Closed-form bounds for linear [3]phenylene in the Hubbard model

The molecule is C₁₈H₁₀, with the SMILES C1=CC=C2C(=C1)C1=CC3=C4C=CC=CC4=C3C=C21. Its 18 carbons, numbered in that order, have one π orbital each, and the 22 bonds are 1–2–3–4–5–6, 7–8–…–18, 1–6, 4–18, 5–7, 7–18, 9–16 and 10–15. The Hamiltonian is H = −t Σ hᵢⱼ + U Σ nᵢ↑nᵢ↓, where hᵢⱼ = Σσ (c†ᵢσ cⱼσ + h.c.) hops along a bond. Here t = 1 and U = 4, so energies are in units of t.

We bracket E₀, the lowest energy of this finite lattice model with 18 π electrons, from the bond graph and its spectrum. Working figures are rounded, while bounds come from interval arithmetic.

Bounds are rounded outwards (lower ones down, upper ones up), and working figures to the nearest. Gaps and percentages come from the printed bounds, and a percentage after “at least” is rounded down.

The graph is bipartite, with the nine atoms 1, 3, 5, 8, 10, 12, 14, 16 and 18 on one sublattice and nine on the other, so by Lieb's theorem the ground state has spin 0. Its adjacency matrix A has no zero eigenvalues, and the eigenvalues are ±x, where y = x² solves y⁹ − 22y⁸ + 193y⁷ − 880y⁶ + 2290y⁵ − 3502y⁴ + 3100y³ − 1484y² + 321y − 16 = 0. So x = 2.63526, 2.35567, 1.72116, 1.47726, 1.32829, 1.09529, 0.82901, 0.80087 and 0.26236. Dropping the repulsion gives E₀ ≥ −2Σx ≥ −25.011.

At half filling the repulsion equals 2Σ(nᵢ − 1)². Give each atom all of its repulsion and half of each hop. Its d neighbours act as one orbital with hopping √d/2, so that star's lowest energy is 1 − √(1 + d). With 10 of degree 2 and eight of degree 3, E₀ ≥ −10×0.7321 − 8×1.0000 = −15.3210.

Langer and Mattis's bound splits H − 18 by spin, into two copies of Tσ + Σsᵢ(nᵢσ − ½), where Tσ is one spin's hopping and sᵢ = 2nᵢ,−σ − 1 = ±1 is conserved. With s the diagonal matrix of those signs, each is at least −½tr√(A² + 1 − (As + sA)). Changing sign on one sublattice reverses only the last term, so by concavity it can be dropped:
E₀ ≥ 18 − tr√(A² + 1) ≈ 18 − 2(2.8186 + 2.5591 + 1.9906 + 1.7839 + 1.6626 + 1.4831 + 1.2989 + 1.2812 + 1.0338) = −13.8236, and the certified bound is E₀ ≥ −13.824.

Counting closed walks avoids the eigenvalues. From tr A² = 44, Jensen's inequality gives E₀ ≥ 18 − 18√(22/9 + 1) ≥ −15.407. The graph has 22 bonds, 34 two-bond paths, 54 three-bond paths, eight three-armed stars, two 4-cycles, eight tailed 4-cycles and three 6-cycles, so tr A⁴ = 2×22 + 4×34 + 8×2 = 196 and tr A⁶ = 2×22 + 12×34 + 6×54 + 12×8 + 48×2 + 12×8 + 12×3 = 1100. The Gauss rule with these moments of y = x² has nodes at the roots of 199y² − 1397y + 1248, 1.0506 and 5.9695, with weights 12.8994 and 5.1006. It can only overestimate √(y + 1), whose fourth derivative is negative, so E₀ ≥ −13.938, which recovers 93% of the 1.583 that Jensen lost.

For upper bounds, let the two spins fill the negative levels of −A with opposite staggered potentials ±Δ. At Δ = 1.5, with ω = √(x² + Δ²), each eigenvalue ±x contributes −x²/ω to the hopping energy and Δ/ω to the total staggered moment.

x | eigenvalues | ω | x²/ω | Δ/ω
2.63526 | 2 | 3.03226 | 2.29024 | 0.49468
2.35567 | 2 | 2.79270 | 1.98703 | 0.53711
1.72116 | 2 | 2.28307 | 1.29755 | 0.65701
1.47726 | 2 | 2.10530 | 1.03657 | 0.71249
1.32829 | 2 | 2.00359 | 0.88060 | 0.74866
1.09529 | 2 | 1.85733 | 0.64591 | 0.80761
0.82901 | 2 | 1.71384 | 0.40100 | 0.87523
0.80087 | 2 | 1.70041 | 0.37720 | 0.88214
0.26236 | 2 | 1.52277 | 0.04520 | 0.98505

The hopping energy is −17.92260, and the moment per atom is m = 0.744442. Each atom's double occupancy is (1 − mᵢ²)/4, and uneven moments only lower the total, so this spin-density wave's repulsion is at most 18(1 − m²) ≈ 8.02451, and E₀ ≤ −9.898. A self-consistent unrestricted determinant reaches −9.907, with |n↑ − n↓| = 0.77 (8, 17), 0.76 (1, 2, 3, 6, 11, 12, 13, 14) and 0.71 (4, 5, 7, 9, 10, 15, 16, 18) on the atoms in brackets.

A product of singlets puts the six-electron ground state on the hexagons {1, 2, 3, 4, 5, 6}, {7, 8, 9, 16, 17, 18} and {10, 11, 12, 13, 14, 15} (at most −3.6687 each). The other four bonds average to zero, so E₀ ≤ −11.006.

With the product of singlets, −13.824 ≤ E₀ ≤ −11.006, a gap of 26% of that state's binding energy from separate atoms. A matrix-product state of bond dimension 200 reaches −11.902, so at least 31% of that gap is on the upper side. The ground state is also a trial state at any other U′, with energy E₀ + (U′ − 4)D, where D = Σ⟨nᵢ↑nᵢ↓⟩. Langer and Mattis's bound is −19.496 at U′ = 1.5 and −8.328 at U′ = 9, so (−8.328 + 11.902)/5 ≤ D ≤ (−11.902 + 19.496)/2.5. The mean double occupancy D/18 therefore lies between 0.039 and 0.169.